Critical couplings of the tail 1/r⁸ with interior r, from Birman–Schwinger traces

In the continuum in three dimensions, H = −∇² − g v(r) (ħ = 1, mass ½), with v(r) = r for r < 1 and v(r) = 1/r⁸ beyond. Bound states with ℓ = 0 appear at couplings g₁ < g₂ < …. Bound the first two from the sums Tₙ = Σⱼ gⱼ⁻ⁿ, then repeat for ℓ = 1 and for ℓ = 2.

Bounds are rounded outwards (lower ones down, upper ones up). Percentages come from the printed numbers.

At zero energy and r < 1 the radial function is f, with f″ + 2f′/r = −g v f and f(0) = 1, and for r > 1 the decaying radial function is h/r, with h″ = −g v h and h(∞) = 1. They match when the Jost function D(g) = f h + (f′h − f h′), at r = 1, vanishes. In f = Σ(−g)ⁿfₙ and h = Σ(−g)ⁿhₙ, each order multiplies by v and then turns r^p into r^(p+2)/((p + 2)(p + 3)) inside, and r^(−p) into r^(2−p)/((p − 2)(p − 1)) outside. With D = Σ(−g)ⁿdₙ:

f₁ = r³/12 and h₁ = 1/(42r⁶), so at r = 1, f₁ = 1/12, f₁′ = 1/4, h₁′ = −1/7
d₁ = 1/3 + 1/6 = 1/2 = 0.5
f₂ = r⁶/504 and h₂ = 1/(6552r¹²), so at r = 1, f₂ = 1/504, f₂′ = 1/84, h₂′ = −1/546
d₂ = 1/72 + 5/252 + 1/504 = 1/28 ≈ 0.03571429
f₃ = r⁹/45360 and h₃ = 1/(2240784r¹⁸), so at r = 1, f₃ = 1/45360, f₃′ = 1/5040, h₃′ = −1/124488
d₃ = 1/4536 + 13/21168 + 1/4914 + 1/117936 = 2/1911 ≈ 0.001046572
d₄ = 391/23237760

Decimals are shown rounded, and later steps use unrounded values. D is the determinant Π(1 − g/gⱼ) of a positive kernel, so T₁ = d₁, T₂ = d₁T₁ − 2d₂, and so on by Newton's identities:

T₂ = 1/4 − 1/14 = 5/28 ≈ 0.17857143
T₃ = 5/56 − 1/56 + 2/637 = 95/1274 ≈ 0.074568289
T₄ = 95/2548 − 5/784 + 1/1911 − 391/5809440 = 60733/1936480 ≈ 0.031362575

Positivity means Tₙ^(−1/n) < g₁ < Tₙ₋₁/Tₙ. By Bonferroni's inequalities, the first zero of D cut off at order n is a lower bound for odd n and an upper one for even n. A validated node count gives 2.3763052 < g₁ < 2.3763053, and brackets give each printed bound's relative error, from the middle of that interval.

n | Tₙ^(−1/n) | Tₙ₋₁/Tₙ | zero at order n
1 | 2.00 (16%) | none | 2.00 (16%)
2 | 2.3664 (0.42%) | 2.80 (18%) | 2.418 (1.8%)
3 | 2.37582 (0.020%) | 2.395 (0.79%) | 2.3748 (0.063%)
4 | 2.376277 (0.0012%) | 2.3777 (0.059%) | 2.376343 (0.0016%)

Four traces also define a 2×2 Ritz problem, (T₁ − gT₂)(T₃ − gT₄) = (T₂ − gT₃)², or g² − 59.09345g + 5325320/39503 = 0. Its roots G₁ ≈ 2.376871 and G₂ ≈ 56.717 give g₁ ≤ 2.37688, 2.4 times closer than T₃/T₄, and g₂ ≤ 56.8. Taking G₂⁻⁴ ≈ 9.66×10⁻⁸ out of T₄ gives g₁ ≥ 2.376278, barely above 2.376277. Taking G₁⁻² ≈ 0.177006 out of T₂ gives g₂ ≥ 25.2, which is 12% below the node count's g₂ ≈ 28.795.

For ℓ = 1, the divisors are (p + 2)(p + 5) and (p − 2)(p + 1), and D = f h + (f′h − f h′)/3:
f₁ = r³/18 and h₁ = 1/(54r⁶), so at r = 1, f₁ = 1/18, f₁′ = 1/6, h₁′ = −1/9
d₁ = 1/9 + 1/18 = 1/6 ≈ 0.1666667
f₂ = r⁶/972 and h₂ = 1/(9720r¹²), so at r = 1, f₂ = 1/972, f₂′ = 1/162, h₂′ = −1/810
d₂ = 1/324 + 1/243 + 1/1944 = 5/648 ≈ 0.007716049
f₃ = r⁹/104976 and h₃ = 1/(3674160r¹⁸), so at r = 1, f₃ = 1/104976, f₃′ = 1/11664, h₃′ = −1/204120
d₃ = 1/26244 + 5/52488 + 1/29160 + 1/524880 = 89/524880 ≈ 0.0001695626
d₄ = 193/88179840
T₂ = 1/36 − 5/324 = 1/81 ≈ 0.01234568
T₃ = 1/486 − 5/3888 + 89/174960 = 14/10935 ≈ 0.001280293
T₄ = 7/32805 − 5/52488 + 89/3149280 − 193/22044960 = 1517/11022480 ≈ 0.0001376278
Then g² − (191025/1606)g + 816480/803 = 0, so 9.2327 ≤ g₁ ≤ 9.272 and, from T₂, 37.4 ≤ g₂ ≤ 109.7.

For ℓ = 2, the divisors are (p + 2)(p + 7) and (p − 2)(p + 3), and D = f h + (f′h − f h′)/5:
f₁ = r³/24 and h₁ = 1/(66r⁶), so at r = 1, f₁ = 1/24, f₁′ = 1/8, h₁′ = −1/11
d₁ = 1/15 + 1/30 = 1/10 = 0.1
f₂ = r⁶/1584 and h₂ = 1/(13464r¹²), so at r = 1, f₂ = 1/1584, f₂′ = 1/264, h₂′ = −1/1122
d₂ = 1/720 + 7/3960 + 1/3960 = 3/880 ≈ 0.003409091
f₃ = r⁹/199584 and h₃ = 1/(5574096r¹⁸), so at r = 1, f₃ = 1/199584, f₃′ = 1/22176, h₃′ = −1/309672
d₃ = 1/71280 + 17/522720 + 1/80784 + 1/1211760 = 59/987360 ≈ 0.00005975531
d₄ = 409/635859840
T₂ = 1/100 − 3/440 = 7/2200 ≈ 0.003181818
T₃ = 7/22000 − 3/8800 + 59/329120 = 161/1028500 ≈ 0.0001565386
T₄ = 161/10285000 − 21/1936000 + 59/9873600 − 409/158964960 ≈ 8.209394×10⁻⁶
Then g² − 199.7351g + 3421.012 = 0, so 18.682 ≤ g₁ ≤ 18.92 and, from T₂, 50.7 ≤ g₂ ≤ 181.

In these two cases node counts give g₁ ≈ 9.2364 and 18.713, and g₂ ≈ 46.416 and 66.832, so g₂/g₁ goes from 12.1 to 5.03 and 3.57. Bargmann's 1/T₁ now falls short of g₁ by 35% and 47%, and T₂^(−1/2) by 2.6% and 5.3%. Since 18.92 < 25.2, the first ℓ = 2 level binds before the second ℓ = 0 level.